Keeping one direction of a positive remainder for a Morse-like well

A particle on the line has H = −d²/dx² + V with V = (1/4)e^(−4x) − 4e^(−x) (ħ²/2m = 1). E₀ is its lowest energy. Compare V with a solvable potential, then improve that bound by the Cauchy–Schwarz inequality.

Bounds are rounded outwards (lower ones down, upper ones up). Percentages come from the rounded numbers as printed.

Put y = e^(−x) > 0, so that y′ = −y and V = y⁴/4 − 4y.

With the Morse potential V₀ = 4y² − 10y, H₀ has levels eₙ = −(2 − n)² for n < 2, and a continuum from 0. It has φ = y² e^(−2y) at energy e₀ = −4 and a gap Δ = 3 above it. The remainder P = V − V₀ + 1/2 is nonnegative,
  V − V₀ + 1/2 = y⁴/4 − 4y² + 6y + 1/2 = (y − 7/3)²(y²/4 + 7y/6 + 1/12) + y/27 + 5/108 ≥ 0
and dropping it gives E₀ ≥ −4 − 1/2 = −9/2.

Keep instead P ≥ |Pφ⟩⟨Pφ|/⟨P⟩ and H₀ ≥ e₀ + Δ(1 − |φ⟩⟨φ|). Their sum exceeds e₀ by at least the lower eigenvalue δ of a 2 × 2 matrix on the span of φ and Pφ, with trace Δ + ⟨P²⟩/⟨P⟩ and determinant Δ⟨P⟩. Averaging over the normalized φ², ⟨yⁿ⁺¹⟩/⟨yⁿ⟩ = (n + 4)/4, so ⟨y⟩ = 1, ⟨y²⟩ = 5/4, ⟨y³⟩ = 15/8, ⟨y⁴⟩ = 105/32, ⟨y⁵⟩ = 105/16, ⟨y⁶⟩ = 945/64 and ⟨y⁸⟩ = 51975/512. Then
  ⟨P⟩ = ⟨y⁴/4 − 4y² + 6y + 1/2⟩ = 105/128 − 5 + 6 + 1/2 = 297/128
  ⟨P²⟩ = ⟨y⁸/16 − 2y⁶ + 3y⁵ + 65y⁴/4 − 48y³ + 32y² + 6y + 1/4⟩ = 51975/8192 − 945/32 + 315/16 + 6825/128 − 90 + 40 + 6 + 1/4 = 49735/8192
  trace = 3 + (49735/8192)/(297/128) = 106759/19008 and determinant = 891/128
so E₀ ≥ −9/2 + δ = −9/2 + 106759/38016 − √((106759/38016)² − 891/128) > −2.654. From above, φ itself gives E₀ ≤ −9/2 + 297/128 = −279/128 < −2.179.

Take ψ = (1 − y/5)φ with φ = y² e^(−3y/2), so that ψ′/φ = −3y²/10 + 21y/10 − 2. Averaging over the normalized φ², ⟨yⁿ⁺¹⟩/⟨yⁿ⟩ = (n + 4)/3, so ⟨y⟩ = 4/3, ⟨y²⟩ = 20/9, ⟨y³⟩ = 40/9, ⟨y⁴⟩ = 280/27, ⟨y⁵⟩ = 2240/81 and ⟨y⁶⟩ = 2240/27. Then
  norm = ⟨y²/25 − 2y/5 + 1⟩ = 4/45 − 8/15 + 1 = 5/9
  kinetic = ⟨9y⁴/100 − 63y³/50 + 561y²/100 − 42y/5 + 4⟩ = 14/15 − 28/5 + 187/15 − 56/5 + 4 = 3/5
  potential = ⟨y⁶/100 − y⁵/10 + y⁴/4 − 4y³/25 + 8y²/5 − 4y⟩ = 112/135 − 224/81 + 70/27 − 32/45 + 32/9 − 16/3 = −742/405
and E₀ ≤ (3/5 − 742/405)/(5/9) = −499/225 < −2.217.

So −2.654 ≤ E₀ ≤ −2.217, a gap of 20% of the binding energy. Numerically (uncertified) E₀ ≈ −2.2363. On the same scale the lower bounds −4.500 and −2.654 miss it by 101% and 19%, and the upper bounds −2.179 and −2.217 by 2.6% and 0.86%. The projection recovers 82% of what dropping P lost.